A sum of squares for a Heisenberg magnet on a triangle with a tail

Site i has spin sᵢ and spin vector Sᵢ (ħ = 1). Enclose the lowest eigenvalue E₀ of
  (a) H = S₁·S₂ + 2S₁·S₃ + 2S₂·S₃ + 2S₃·S₄, with all spins 1/2
  (b) H = 2S₁·S₂ + 3S₁·S₃ + 3S₂·S₃ + 3S₃·S₄, with all spins 1/2

Bounds are rounded outwards (lower ones down, upper ones up). Percentages come from the rounded numbers as printed.

(a) The aim is to write the energy as a constant plus squares A†A, whose means cannot be negative. Write [i j] for 4Sᵢ·Sⱼ. For spins ½, [i j]² = 3 − 2[i j] and [i j][j k] + [j k][i j] = 2[i k]. H is unchanged by the site permutation (1 2). Average the ground state over the group that this generates, and write ≃ between operators that then have equal means. Let K = 4H ≃ [1 2] + 4[1 3] + 2[3 4], and take
  A₁ = 3 + [1 2] − 2[1 4] − 2[2 4]
    A₁² = 36 + 12[1 2] − 24[1 4] − 24[2 4] ≃ 36 + 12[1 2] − 48[1 4]
  A₂ = 4 + [1 3] + [2 3] + [3 4]
    A₂² = 25 + 6[1 3] + 6[2 3] + 6[3 4] + 2[1 2] + 2[1 4] + 2[2 4] ≃ 25 + 12[1 3] + 6[3 4] + 2[1 2] + 4[1 4]
Let W = A₁² + 12A₂², and compare it with the energy term by term:
operator | coefficient in W | in 36K
[1 2] | 12 + 12·2 = 36 | 36
[1 3] | 12·12 = 144 | 144
[3 4] | 12·6 = 72 | 72
[1 4] | −48 + 12·4 = 0 | 0
1 | 36 + 12·25 = 336 | 0
So 36K ≃ W − 336. As ⟨W⟩ ≥ 0, 4E₀ ≥ −28/3 ≥ −9.3334.

For an upper bound, take the state with
  the singlets S₁·S₂ = S₃·S₄ = −3/4
A bond between separate factors of the state gives ⟨Sᵢᶻ⟩⟨Sⱼᶻ⟩. This gives ⟨H⟩ = −3/4 + 2·(−3/4) = −9/4 = −2.25.

Hence −2.3334 ≤ E₀ ≤ −2.25, a gap of 3.7% of the trial energy's depth below the spectrum's mean (at 0). Numerically (uncertified) E₀ ≈ −2.2500, so the lower bound has all of the slack.

(b) Average as before. Let K = 4H ≃ 2[1 2] + 6[1 3] + 3[3 4], and take
  A₁ = [1 2] − [1 4] − [2 4] − [3 4]
    A₁² = 12 − 4[2 4] − 4[1 4] − 2[1 2][3 4] + 2[1 3] + 2[2 3] − 2[3 4] ≃ 12 − 8[1 4] − 2[1 2][3 4] + 4[1 3] − 2[3 4]
  A₂ = 9 + [1 2] + 2[1 3] + 2[2 3] + 2[3 4]
    A₂² = 120 + 24[1 2] + 32[1 3] + 32[2 3] + 28[3 4] + 4[1 2][3 4] + 8[1 4] + 8[2 4] ≃ 120 + 24[1 2] + 64[1 3] + 28[3 4] + 4[1 2][3 4] + 16[1 4]
Let W = 2A₁² + A₂²:
operator | in W | in 12K
[1 2] | 24 | 24
[1 3] | 2·4 + 64 = 72 | 72
[3 4] | 2·(−2) + 28 = 24 | 36
[1 4] | 2·(−8) + 16 = 0 | 0
[1 2][3 4] | 2·(−2) + 4 = 0 | 0
1 | 2·12 + 120 = 144 | 0
So 12K ≃ W − 144 + 12[3 4]. As ⟨W⟩ ≥ 0 and each bracket is −3 or 1, 4E₀ ≥ (−144 − 36)/12 = −15.

For an upper bound, take the state with
  the singlets S₁·S₂ = S₃·S₄ = −3/4
This gives ⟨H⟩ = 2·(−3/4) + 3·(−3/4) = −15/4 = −3.75. The bounds meet, so E₀ = −15/4 = −3.75.